Glauber dynamics of the Ising model with mixed couplings in a field on the anisotropic triangular lattice

Every site of the anisotropic triangular lattice (each site has 4 slanted bonds and 2 horizontal bonds) has a spin + or −. A configuration's weight has a factor 5/6 per slanted bond with equal spins, 3 per horizontal bond with equal spins and 3 per +. At rate 1 each site is redrawn given the rest. Bound the generator's least nonzero decay rate Δ, for all large periodic systems whose sides are multiples of 6 cells.

All bounds and ranges are rounded outwards (lower limits down, upper ones up). The percentage width comes from the printed bounds.

Dobrushin's bound. A one-site difference between two coupled copies heals at rate 1. It spreads to a neighbour no faster than its influence, the total variation by which it changes that neighbour's law. So Δ ≥ 1 − Σ influence. Throughout, outside neighbours are treated as independent, even if shared or adjacent, which only adds cases. A site's law, as one neighbour (the partner) changes, with one row for each value of its odds:
other neighbours | odds +:− without the partner | P(+) if the partner is +, − | influence (decimals rounded up)
slanted bond (largest only):
slanted +++, horizontal +− | 125:72 | 625/1057, 25/37 | 0.0844
slanted +++, horizontal −− | 125:648 | 625/4513, 25/133 | 0.0495
slanted ++−, horizontal +− | 5:2 | 25/37, 3/4 | 11/148
slanted ++−, horizontal −− | 5:18 | 25/133, 1/4 | 33/532
slanted +−−, horizontal +− | 18:5 | 3/4, 108/133 | 33/532
slanted +−−, horizontal −− | 2:5 | 1/4, 12/37 | 11/148
slanted −−−, horizontal +− | 648:125 | 108/133, 3888/4513 | 0.0495
slanted −−−, horizontal −− | 72:125 | 12/37, 432/1057 | 0.0844
horizontal bond (largest only):
slanted ++++, horizontal + | 625:144 | 625/673, 625/1057 | 0.3374
slanted ++++, horizontal − | 625:1296 | 625/1057, 625/4513 | 0.4529
slanted +++−, horizontal + | 25:4 | 75/79, 25/37 | 800/2923
slanted +++−, horizontal − | 25:36 | 25/37, 25/133 | 2400/4921
slanted ++−−, horizontal + | 9:1 | 27/28, 3/4 | 3/14
slanted ++−−, horizontal − | 1:1 | 3/4, 1/4 | 1/2
slanted +−−−, horizontal − | 36:25 | 108/133, 12/37 | 2400/4921
slanted −−−−, horizontal − | 1296:625 | 3888/4513, 432/1057 | 0.4529
With the largest influences rounded up, 1 − (4·0.0844 + 2·1/2) is about −0.34, so it fails.

Pairs. Minus the generator is a sum H of projectors hₓ = 1 − (conditional average over site x), which commute unless adjacent, so H² ≥ H + Σ{h,h′} over bonds. Also {h,h′} ≥ −c(h + h′), with c the two sites' maximal correlation given the rest. The largest distinct values:
bond | their odds without each other | joint weights | c²
slanted | 125:72, 125:72 | [[15625,10800], [10800,5184]] | 0.00712
horizontal | 1:1, 1:1 | [[3,1], [1,3]] | 8²/(4·4·4·4) = 1/4
So the largest c on each bond equals the largest influence, and this gains nothing on Dobrushin.

Clusters. A semidefinite program shares the products in H² among the bonds and the connected sets of k sites, so that each set's Σb{h,h′} + Σah is ≥ 0 for every boundary. Then Δ ≥ 1 − Σa, summed over the sets that contain a site.
k | shapes | boundary cases | Δ ≥ (each a constant) | Δ ≥ (each a depends on the neighbours) | unknowns in the latter | seconds
2 | 2 | 133 | fails (≈ −0.34) | fails (≈ −0.050) | 44 | 0.08
3 | 4 | 2394 | fails (≈ −0.18) | 0.0662 | 274 | 5
Without the positive products of non-neighbours, k = 3 gives none.

Upper bound. Δ ≤ ⟨H²⟩/⟨H⟩ for any test function. Take Σεₓuₓ, with u = 1, −1 on +, − and ε changing sign across slanted bonds only. With dₓ = hₓuₓ, the ratio is 1 + 2Σ_bonds Re(ε*ε′)⟨dd′⟩/Σ_sites |ε|²⟨d²⟩. Each average lies between its extremes over all boundary conditions of a surrounding patch:
patch | ⟨d²⟩ | ⟨dd′⟩ slanted | ⟨dd′⟩ horizontal | Δ ≤
10 sites (0.02 s) | 0.169 to 0.61 | 0.0035 to 0.0309 | −0.249 to −0.04 | 0.846
14 sites (0.04 s) | 0.215 to 0.61 | 0.0046 to 0.0288 | −0.247 to −0.041 | 0.836
20 sites (0.9 s) | 0.231 to 0.555 | 0.0062 to 0.0279 | −0.244 to −0.072 | 0.696
Per cell, the last is 1 + (−4·0.0062 − 2·0.072)/(0.555). So 0.0662 ≤ Δ ≤ 0.696, a width of 90% of the upper bound.